Charge transfer with three strictly correlated electrons on 8 sites of a triangular lattice

A finite lattice model has three electrons, at most one per site. Along two unit vectors at 60°, the sites are A (1,0), B (0,1), C (1,1), D (6,0), E (4,1), F (5,1), G (4,2), H (5,2):

   A         D
  B C     E F
           G H

The Coulomb pair energy 60/r is rounded to w = 60, 35, 30, 20, 17, 15, 14, 13, 12, 11, 11 at squared distances r² = 1, 3, 4, 9, 13, 16, 19, 21, 25, 28, 31. For 0 ≤ x ≤ 0.7 the mean occupations are ρ = A 0.8 − x, B 0.7 − x, C 1 − x, D 0.2, E 0.3, F x, G x, H x. A plan is a mixture of configurations (lists of occupied sites) with these means, and V(x) is the least mean repulsion of any plan.

The pair energies are
   B  C  D  E  F  G  H
A 60 60 12 17 13 14 11
B    60 11 15 12 13 11
C       13 20 15 17 13
D          35 60 30 35
E             60 60 35
F                60 60
G                   60

Lower bounds. For a potential u on the sites, let c be the least of repulsion minus summed u over the 56 configurations. Averaging over a plan gives V(x) ≥ c + Σ u_i ρ_i(x), a line of slope u_F + u_G + u_H − u_A − u_B − u_C. Each u below is optimal at the stated x, and a configuration that attains c is in brackets.
1. At x = 0, u = (98, 96, 101, 1, 13, 4, 7, 0) has c = 180 − 295 = −115 (ABC) and Σuρ = 250.7 − 284x, so V ≥ 135.7 − 284x.
2. At x = 0.7, u = (2, 0, 7, 44, 74, 99, 99, 95) has c = 87 − 200 = −113 (AFG) and Σuρ = 39.6 + 284x, so V ≥ −73.4 + 284x.
3. Lines 1 and 2 cross at x ≈ 0.37, where u = (31, 29, 36, 0, 15, 32, 35, 28) has c = 88 − 99 = −11 (ACF) and Σuρ = 85.6 − x, so V ≥ 74.6 − x.
4. Lines 1 and 3 cross at x ≈ 0.22, where u = (34, 33, 37, 1, 12, 4, 7, 0) has c = 92 − 79 = 13 (ABE) and Σuρ = 91.1 − 93x, so V ≥ 104.1 − 93x.
5. Lines 2 and 3 cross at x ≈ 0.52, where u = (2, 0, 7, 44, 56, 76, 76, 72) has c = 63 − 130 = −67 (AEH) and Σuρ = 34.2 + 215x, so V ≥ −32.8 + 215x.
6. Lines 1 and 4 cross at x ≈ 0.17, where u = (97, 96, 100, 1, 12, 4, 7, 0) has c = 180 − 293 = −113 (ABC) and Σuρ = 248.6 − 282x, so V ≥ 135.6 − 282x.
7. Lines 3 and 4 cross at x ≈ 0.32, where u = (31, 30, 36, 0, 14, 6, 9, 2) has c = 88 − 73 = 15 (ACF) and Σuρ = 86 − 80x, so V ≥ 101 − 80x.
8. Lines 3 and 5 cross at x ≈ 0.50, where u = (28, 26, 33, 0, 12, 32, 32, 28) has c = 88 − 93 = −5 (ACF) and Σuρ = 77.2 + 5x, so V ≥ 72.2 + 5x.
9. Lines 2 and 5 cross at x ≈ 0.59, where u = (2, 0, 7, 44, 74, 94, 94, 90) has c = 63 − 166 = −103 (AEH) and Σuρ = 39.6 + 269x, so V ≥ −63.4 + 269x.
10. Lines 4 and 7 cross at x ≈ 0.24, where u = (32, 30, 35, 0, 14, 5, 8, 1) has c = 92 − 76 = 16 (ABE) and Σuρ = 85.8 − 83x, so V ≥ 101.8 − 83x.
11. Lines 3 and 7 cross at x ≈ 0.33, where u = (31, 30, 36, 0, 14, 31, 34, 27) has c = 88 − 98 = −10 (ACF) and Σuρ = 86 − 5x, so V ≥ 76 − 5x.
12. Lines 4 and 10 cross at x = 0.23, where u = (33, 31, 36, 1, 13, 4, 7, 0) has c = 92 − 77 = 15 (ABE) and Σuρ = 88.2 − 89x, so V ≥ 103.2 − 89x.
13. Lines 7 and 10 cross at x ≈ 0.27, where u = (31, 29, 35, 0, 14, 5, 8, 1) has c = 97 − 80 = 17 (ACE) and Σuρ = 84.3 − 81x, so V ≥ 101.3 − 81x.

Upper bounds. At both ends, and wherever the highest line changes, a plan attains it:
x = 0: 0.5 ABC + 0.2 ACD + 0.2 BCE + 0.1 ACE costs 0.5·180 + 0.2·85 + 0.2·95 + 0.1·97 = 135.7.
Lines 1 and 6, x = 0.1/2 = 0.05: 0.35 ABC + 0.25 BCE + 0.2 ACD + 0.05 ABE + 0.05 ACF + 0.05 ACG + 0.05 ACH costs 0.35·180 + 0.25·95 + 0.2·85 + 0.05·92 + 0.05·88 + 0.05·91 + 0.05·84 = 121.5.
Lines 6 and 4, x = 31.5/189 = 1/6: 0.2 ACD + 0.2 BCE + 1/6 ACH + 1/6 BCF + 0.1 ABE + 0.1 ACG + 1/15 ABG costs 0.2·85 + 0.2·95 + (1/6)·84 + (1/6)·87 + 0.1·92 + 0.1·91 + (1/15)·87 = 88.6.
Lines 4 and 12, x = 0.9/4 = 0.225: 0.25 BCE + 0.225 ACF + 0.225 ACH + 0.175 BDG + 0.05 ABE + 0.05 ACG + 0.025 ACD costs 0.25·95 + 0.225·88 + 0.225·84 + 0.175·54 + 0.05·92 + 0.05·91 + 0.025·85 = 83.175.
Lines 12 and 10, x = 1.4/6 = 7/30: 4/15 BCE + 7/30 ACF + 7/30 ACH + 1/6 BDG + 1/30 ABE + 1/30 ACG + 1/30 ADG costs (4/15)·95 + (7/30)·88 + (7/30)·84 + (1/6)·54 + (1/30)·92 + (1/30)·91 + (1/30)·56 = 2473/30.
Lines 10 and 13, x = 0.5/2 = 0.25: 0.25 ACF + 0.25 BCE + 0.2 ACH + 0.2 BDG + 0.05 ACG + 0.05 AEH costs 0.25·88 + 0.25·95 + 0.2·84 + 0.2·54 + 0.05·91 + 0.05·63 = 81.05.
Lines 13 and 7, x = 0.3: 0.3 ACF + 0.2 BEH + 0.1 ACG + 0.1 ACH + 0.1 BCE + 0.1 BDG + 0.1 CDG costs 0.3·88 + 0.2·61 + 0.1·91 + 0.1·84 + 0.1·95 + 0.1·54 + 0.1·60 = 77.
Lines 7 and 11, x = 25/75 = 1/3: 0.3 ACF + 0.3 BEH + 1/6 CDG + 2/15 ACG + 1/30 ACH + 1/30 BCF + 1/30 BDG costs 0.3·88 + 0.3·61 + (1/6)·60 + (2/15)·91 + (1/30)·84 + (1/30)·87 + (1/30)·54 = 223/3.
Lines 11 and 3, x = 1.4/4 = 0.35: 0.3 ACF + 0.3 BEH + 0.2 CDG + 0.1 ACG + 0.05 ACH + 0.05 BFG costs 0.3·88 + 0.3·61 + 0.2·60 + 0.1·91 + 0.05·84 + 0.05·85 = 74.25.
Lines 3 and 8, x = 2.4/6 = 0.4: 0.2 ACF + 0.2 BEH + 0.2 CDG + 0.1 ACH + 0.1 AEH + 0.1 BFG + 0.1 CFG costs 0.2·88 + 0.2·61 + 0.2·60 + 0.1·84 + 0.1·63 + 0.1·85 + 0.1·92 = 74.2.
Lines 8 and 5, x = 105/210 = 0.5: 0.3 AEH + 0.2 BFG + 0.2 CDG + 0.2 CFH + 0.1 CFG costs 0.3·63 + 0.2·85 + 0.2·60 + 0.2·88 + 0.1·92 = 74.7.
Lines 5 and 9, x = 30.6/54 = 17/30: 0.3 CFG + 7/30 AEH + 2/15 BFG + 2/15 CFH + 2/15 DGH + 1/15 DEH costs 0.3·92 + (7/30)·63 + (2/15)·85 + (2/15)·88 + (2/15)·125 + (1/15)·105 = 2671/30.
Lines 9 and 2, x = 10/15 = 2/3: 0.2 DGH + 1/6 CFG + 1/6 CFH + 1/6 EFH + 2/15 AFG + 2/15 EGH + 1/30 BFG costs 0.2·125 + (1/6)·92 + (1/6)·88 + (1/6)·155 + (2/15)·87 + (2/15)·155 + (1/30)·85 = 1739/15.
x = 0.7: 0.2 CFG + 0.2 DGH + 0.2 EFH + 0.1 AFG + 0.1 CFH + 0.1 EGH + 0.1 FGH costs 0.2·92 + 0.2·125 + 0.2·155 + 0.1·87 + 0.1·88 + 0.1·155 + 0.1·180 = 125.4.
Mixing neighbouring plans attains it in between, so V is exact throughout. Its greatest sag below its end-to-end chord is 56.46, and relative to that the largest gap was 76% with 2 lines, 17% with 3, 8.4% with 4, 2.1% with 5 to 8, 0.15% with 9, 0.11% with 10 and 0.059% with 11 or 12.

At a kink two potentials are optimal, so their difference stops a combination of counts n from fluctuating:
x | slope | in every optimal plan
0.05 | −284 → −282 | n(ACE) = 2
1/6 | −282 → −93 | n(ABC) = 2
0.225 | −93 → −89 | n(E) − n(AC) − 2n(B) = −2
7/30 | −89 → −83 | n(EFGH) = 1
0.25 | −83 → −81 | n(AB) = 1
0.3 | −81 → −80 | n(ADE) = 1
1/3 | −80 → −5 | n(FGH) = 1
0.35 | −5 → −1 | 2n(B) + n(ACD) = 2
0.4 | −1 → 5 | n(DFH) = 1
0.5 | 5 → 215 | n(ABC) = 1
17/30 | 215 → 269 | n(EFGH) = 2
2/3 | 269 → 284 | n(FGH) = 2
For any bias b between 5 and 215, V(x) − bx is least at x = 0.5.